Second-order bounds on the mean square charge of P in triplet HSP

HSP lies in the yz plane, with z pointing from S to P and H on the +y side. It has S–H = 1.36 Å, S–P = 2.11 Å and ∠HSP = 97°. Ĥ is the Coulomb Hamiltonian of 12 electrons (20 more are frozen) in 9 orbitals: 9a′² 10a′² 11a′² 12a′² 3a″² 13a′¹ 4a″¹ of Hartree–Fock (ROHF) in cc-pVDZ, and the 2 virtual combinations closest to the STO-3G space. Its rounded integrals define a finite-basis problem, not the continuum one. Energies are in Eh, with totals counted from E(ROHF) = −738.834 Eh. The spin-averaged Fock levels are 9a′ −0.997 (71% on S), 10a′ −0.723 (68% on P), 11a′ −0.546 (60% on S), 12a′ −0.433 (55% on S), 3a″ −0.413 (92% on S), 13a′ −0.164 (98% on P), 4a″ −0.142 (92% on P), 14a′ 0.280 (59% on P) and 15a′ 0.392. Percentages are uncertified weights of orbitals on atoms and, below, of vectors in excitations i → a of the ROHF determinant (only the largest are listed).

ψ is the lowest of 1722 ³A″ states (in Cs), and A is the mean square charge of P, (n − 5)², where n counts the electrons in its valence atomic orbitals. Operators are projected on these states. Atomic orbitals are the valence STO-3G functions, projected on the active orbitals and Löwdin-orthogonalized. Enclose ⟨A⟩ in ψ with a width quadratic in the error of the trial states φ: configuration interaction truncated by excitation rank. A sharp floor under the second level may be used. Bounds are rounded outwards. Widths are taken from the printed bounds; other table entries, intermediate steps and diagnostics use unrounded values.

As exceptions, shares of the width and ratios quoted in the text come from the printed numbers. The bound s on the sine of φ's angle to ψ is rounded up.

On the ³A″ states, verified factorizations give A₋ = 0 ≤ A ≤ A₊ = 9. The second ³A″ level (89% 12a′ → 13a′), rounded down, is β = 0.114. A verified Cholesky factorization of Ĥ − β plus a rank-one term proves that only ψ lies below it (this step needs the whole matrix, and is not timed below). Let E and a be the means in φ, r = (Ĥ − E)φ, σ = ‖r‖ and f = (A − a)φ. By Temple and Eckart, the sine of φ's angle to ψ is at most s = σ/√(σ² + (β − E)²).

For x ⊥ φ, subtracting [Ĥ, |x⟩⟨φ| − |φ⟩⟨x|] from A leaves ⟨A⟩ unchanged since ψ is an eigenstate (the hypervirial theorem). In φ, the mean becomes a′ = a − 2⟨r, x⟩ and the spread ρ = ‖f − Kx‖, where K is Ĥ − E projected off φ. Splitting ψ along and across φ then puts ⟨A⟩ between a′ ∓ 2sρ + s²(A∓ − a′ ∓ 2σ‖x‖), and solving Kx ≈ f removes the term linear in s.

CISDTQ has E = −0.0403 and σ = 0.004993, so s = 0.004993/√(0.004993² + 0.1543²) ≈ 0.0324. It has a = 0.4609, ‖f‖ = 0.5949 and ⟨r, f⟩ = 6.75×10⁻⁵. On f, K has mean 1.1096 and root mean square 1.1612, so the best multiple is x = (1.1096/1.1612²) f = 0.823 f, with ρ = 0.5949×√(1 − (1.1096/1.1612)²) ≈ 0.175. With x minimizing ρ among m vectors f, Kf, …:
m | ms | ρ | ‖x‖ | a′ | 2sρ | lower | upper
0 | – | 0.595 | 0 | 0.4609 | 0.0385 | 0.421 | 0.509
1 | 6 | 0.175 | 0.490 | 0.4608 | 0.0113 | 0.448 | 0.482
2 | 10 | 0.0782 | 0.580 | 0.4608 | 0.00506 | 0.455 | 0.475
4 | 16 | 0.0422 | 0.623 | 0.4608 | 0.00273 | 0.457 | 0.473
8 | 23 | 0.00952 | 0.691 | 0.4608 | 0.000616 | 0.459 | 0.471
16 | 35 | 0.000245 | 0.701 | 0.4608 | 1.59×10⁻⁵ | 0.4602 | 0.4698
32 | 55 | 1.57×10⁻⁷ | 0.701 | 0.4608 | 1.01×10⁻⁸ | 0.4602 | 0.4698

At m = 8 the bounds are 0.4608 − 0.000616 − 0.00105×(0.461 + 0.0069) and 0.4608 + 0.000616 + 0.00105×(8.539 + 0.0069). The two terms in ρ are then 10% of the width, against 88% at m = 0. The last x is 32% 3a″ → 4a″, 16% 12a′² → 14a′² and 9.2% 12a′ 3a″ → 4a″ 14a′, and its largest contributions to a′ − a are −4.1×10⁻⁵ (11a′² 12a′² 3a″ → 4a″ 14a′² 15a′²), −1.9×10⁻⁵ (10a′ 11a′ 12a′² 3a″ → 4a″ 14a′² 15a′²) and −1.5×10⁻⁵ (10a′ 11a′² 12a′ 3a″ → 4a″ 14a′² 15a′²).

Diagonalization gives 0.460793, from which these errors are counted. Each row uses the first m within 15% of its best width (before clipping to A's range), and the last column divides its width by 0.127, the distance from ROHF's 0.588 to the uncertified true 0.461 (A₋ or A₊ marks a bound no better than that):
φ | dimension | σ | s | error of a | of the last a′ | width at m = 0 | m used | lower | upper | relative width
ROHF | 1 | 0.221 | 0.889 | 0.13 | −0.011 | 8.5 | 1 | A₋ | 7.9 | 62
CIS | 32 | 0.218 | 0.882 | 0.12 | −0.011 | 8.4 | 1 | A₋ | 7.8 | 61
CISD | 250 | 0.0485 | 0.303 | 0.010 | −0.00037 | 1.7 | 2 | 0.35 | 1.31 | 7.6
CISDT | 824 | 0.0370 | 0.235 | 0.0036 | −0.00015 | 1.2 | 4 | 0.41 | 0.96 | 4.3
CISDTQ | 1449 | 0.00499 | 0.0324 | 0.00015 | −3.6×10⁻⁶ | 0.088 | 8 | 0.459 | 0.471 | 0.094
CISDTQ5 | 1698 | 0.000469 | 0.00304 | 7.1×10⁻⁸ | −3.7×10⁻⁸ | 0.0074 | 16 | 0.460787 | 0.460873 | 0.00068

From CIS to CISDTQ5, s falls 290-fold, the plain width 1100-fold and the corrected one 91000-fold. The ROHF value, 0.5880295, is first excluded by CISDTQ, and CISDTQ5 proves that correlation in this space lowers ⟨A⟩ by 0.127156 to 0.127243.

Changing ∠HSP from 97°, with new orbitals, CISDTQ5 gives:
∠HSP | ROHF | range | s | m | ρ | a′ | lower | upper
90° | 0.59 | [0, 9] | 0.0028 | 16 | 0.00018 | 0.458654 | 0.458649 | 0.458721
120° | 0.61 | [0, 9] | 0.0042 | 16 | 0.00035 | 0.47106 | 0.47105 | 0.47122
140° | 0.63 | [0, 9] | 0.0056 | 16 | 0.00041 | 0.48138 | 0.48135 | 0.48164
160° | 0.66 | [0, 9] | 0.0081 | 16 | 0.00027 | 0.49609 | 0.49605 | 0.49666

So ⟨A⟩ rises at each step from 90° to 160°.